Low levels of a charge screened by a Gaussian cloud, bounded by tangent power laws

In the continuum in three dimensions, H = −½∇² + V(r) in atomic units, with V(r) = −erfc(0.005r)/r. A level (n,ℓ) has n radial nodes and angular momentum ℓ. Bound (0,1), (1,0), (0,2), (0,3), (2,0), (0,4), (1,3) and (3,0), with errors relative to each level's binding energy.

Bounds are rounded outwards (lower ones down, upper ones up). Errors and gaps come from the printed numbers.

Here V′ = (0.01e^(−0.000025r²)/√π + erfc(0.005r)/r)/r is positive, and V″ = (−0.02/(√π r²) − 0.0000005/√π)e^(−0.000025r²) − 2 erfc(0.005r)/r³. If V is a convex function of h(r), each tangent c + a h lies below V and bounds every level from below, by min–max. Concavity gives upper bounds. Any contact radius t is valid. The tables round the best t, and give the tangent's a and c, the level in the potential a h, and the bound that results. Errors are measured from the middle of the node count's intervals, in the last table.

For h = −1/r, rV″ + 2V′ = −0.0000005r e^(−0.000025r²)/√π is negative, so V is concave in h. Then a = 0.01t e^(−0.000025t²)/√π + erfc(0.005t) and c = 0.01e^(−0.000025t²)/√π. The Coulomb levels give E ≤ c − 0.5a²/N², with N = n + ℓ + 1. This is best where t³V′ = 0.01t²e^(−0.000025t²)/√π + t erfc(0.005t) equals N².
level | N | t | a | c | level of a h | upper | error
(0,1) | 2 | 4 | 0.999993983 | 0.005639640 | −0.124998496 | −0.11935885 | 0.00059%
(1,0) | 2 | 4 | 0.99999398 | 0.00563964 | −0.12499850 | −0.1193588 | 0.0010%
(0,2) | 3 | 9 | 0.99993153 | 0.00563048 | −0.05554795 | −0.0499174 | 0.0044%
(0,3) | 4 | 16 | 0.9996163 | 0.00560590 | −0.03122602 | −0.0256201 | 0.019%
(2,0) | 3 | 9 | 0.99993153 | 0.00563048 | −0.05554795 | −0.0499174 | 0.012%
(0,4) | 5 | 25 | 0.9985445 | 0.00555443 | −0.01994182 | −0.0143873 | 0.065%
(1,3) | 5 | 25 | 0.998544 | 0.0055544 | −0.0199418 | −0.014387 | 0.16%
(3,0) | 4 | 16 | 0.999616 | 0.0056059 | −0.0312260 | −0.025620 | 0.072%

From below, V ≥ −1/r gives E ≥ −0.5/N²: −0.1250 for (0,1), −0.1250 for (1,0), −0.0556 for (0,2), −0.0313 for (0,3), −0.0556 for (2,0), −0.0200 for (0,4), −0.0200 for (1,3) and −0.0313 for (3,0).

A validated node count gives the true levels. They are shown with the gap between the best bounds above and the uncertified mean radius:
level | E between | envelope gap | ⟨r⟩
(0,1) | −0.1193596 and −0.1193595 | 4.7% | 5.00
(1,0) | −0.1193601 and −0.1193600 | 4.7% | 6.00
(0,2) | −0.04991958 and −0.04991957 | 11% | 10.5
(0,3) | −0.02562498 and −0.02562497 | 22% | 18.0
(2,0) | −0.04992338 and −0.04992337 | 11% | 13.5
(0,4) | −0.01439666 and −0.01439665 | 39% | 27.6
(1,3) | −0.0144106 and −0.0144105 | 39% | 31.6
(3,0) | −0.0256384 and −0.0256383 | 22% | 24.0

Of the seven steps between these levels in order of energy, the envelopes prove (0,1) < (2,0), (0,2) < (3,0) and (0,3) < (1,3). Concavity in −1/r itself (Baumgartner–Grosse–Martin) puts (1,0) below (0,1) and (1,3) below (0,4), in fact by 5.0×10⁻⁷ and 0.000014.